First stop band for sound in a laminate of three layers

Longitudinal waves cross an infinite laminate of period 1, obeying −(p u′)′ = λ w u with λ = (2πν)². Its layers have thicknesses d = 0.1, 0.3 and 0.6, moduli p = 4, 10 and 5, and densities w = 1, 5 and 1. Bound the frequencies ν₁ and ν₂ at the edges of the first gap.

Bounds are rounded outwards (lower ones down, upper ones up). Percentages come from the printed numbers, and those after “at least” are rounded down.

The edges are the two lowest antiperiodic eigenvalues λⱼ = 1/xⱼ, and by Hadamard's theorem the period's transfer matrix has (2 + tr T)/4 = Π(1 − λxⱼ). A layer with r = d/p, m = wd and φ² = λrm multiplies (u, pu′) by [[cos φ, r sin φ/φ], [−λm sin φ/φ, cos φ]]. The running product T is a power series with exact rational coefficients, shown here cut short and rounded:

through layer | r | m | T₁₁ | T₁₂ | T₂₁ | T₂₂
1 | 0.025 | 0.1 | 1 − 0.00125λ + 2.6042×10⁻⁷λ² | 0.025 − 1.0417×10⁻⁵λ | −0.1λ + 4.1667×10⁻⁵λ² | 1 − 0.00125λ + 2.6042×10⁻⁷λ²
2 | 0.03 | 1.5 | 1 − 0.02675λ + 0.00013651λ² | 0.055 − 0.00083542λ | −1.6λ + 0.015417λ² | 1 − 0.06125λ + 0.00040964λ²
3 | 0.12 | 0.6 | 1 − 0.25475λ + 0.0054695λ² | 0.175 − 0.011605λ | −2.2λ + 0.096267λ² | 1 − 0.13025λ + 0.0037279λ²

The full, unrounded product has
(2 + tr T)/4 ≈ 1 − 0.09625 λ + 0.002299349 λ² − 2.167768×10⁻⁵ λ³ + 1.092615×10⁻⁷ λ⁴ − 3.422975×10⁻¹⁰ λ⁵ + …

The xⱼ are the Green's operator's eigenvalues, all positive, and Newton's identities give its traces sₙ = Σ xⱼⁿ:
s₁ = Σr Σm/4 = 0.175×2.2/4 = 0.09625
s₂ ≈ 0.09625 s₁ − 0.002299349 × 2 ≈ 0.004665365
s₃ ≈ 0.09625 s₂ − 0.002299349 s₁ + 2.167768×10⁻⁵ × 3 ≈ 0.0002927621
s₄ ≈ 0.09625 s₃ − 0.002299349 s₂ + 2.167768×10⁻⁵ s₁ − 1.092615×10⁻⁷ × 4 ≈ 1.910048×10⁻⁵
s₅ ≈ 0.09625 s₄ − 0.002299349 s₃ + 2.167768×10⁻⁵ s₂ − 1.092615×10⁻⁷ s₁ + 3.422975×10⁻¹⁰ × 5 ≈ 1.257588×10⁻⁶

Since x₁ ≤ s₁, ν₁ ≥ 0.513 (Lyapunov, Krein). The ratio sₙ/sₙ₋₁ bounds x₁ from below, being a weighted mean of the xⱼ. Likewise the roots of (s₃ − xs₂)(s₅ − xs₄) = (s₄ − xs₃)² are Ritz values, and bound x₁ and x₂ from below. From these s₂ to s₅, x² − 0.0809189x + 0.000983742 ≈ 0, so x₁ ≥ 0.066017 and x₂ ≥ 0.0149. Each leaves less of s₅ for the other: x₁⁵ + x₂⁵ ≤ s₅, with x₂ ≤ x₁, gives x₁ ≤ 0.066048 and x₂ ≤ 0.0206. The exact traces confirm all four. Without rounding, in terms of ν = 1/(2π√x), and ending at other traces, against a true gap of about 0.6129 (uncertified, from the roots of 2 + tr T):

last trace | ν₁ | ν₂ | share of the gap proved
1 | ≥ 0.513 | ≥ 0.725 | none
2 | [0.608, 0.723] | ≥ 0.725 | 0.326%
3 | [0.617, 0.636] | ≥ 0.841 | 33.4%
4 | [0.6190, 0.6214] | [0.960, 1.771] | 55.2%
5 | [0.61928, 0.61943] | [1.11, 1.31] | 80.0%
6 | [0.6193125, 0.6193198] | [1.196, 1.246] | 94.1%
7 | [0.6193140, 0.6193145] | [1.224, 1.235] | 98.7%
8 | [0.6193141, 0.6193142] | [1.2304, 1.2328] | 99.7%
9 | [0.6193141, 0.6193142] | [1.23181, 1.23230] | 99.9%

Nine traces take 8 ms and forbid 0.6193142 < ν < 1.23181, a band 66% as wide as its central frequency. By their upper bounds, the two edges supply at least 68% and 17% of s₁, and 98% and 1.5% of s₃. The travel time is Σ√(rm) ≈ 0.0500 + 0.212 + 0.268, so Bragg's condition gives ν ≈ 0.943, inside the gap.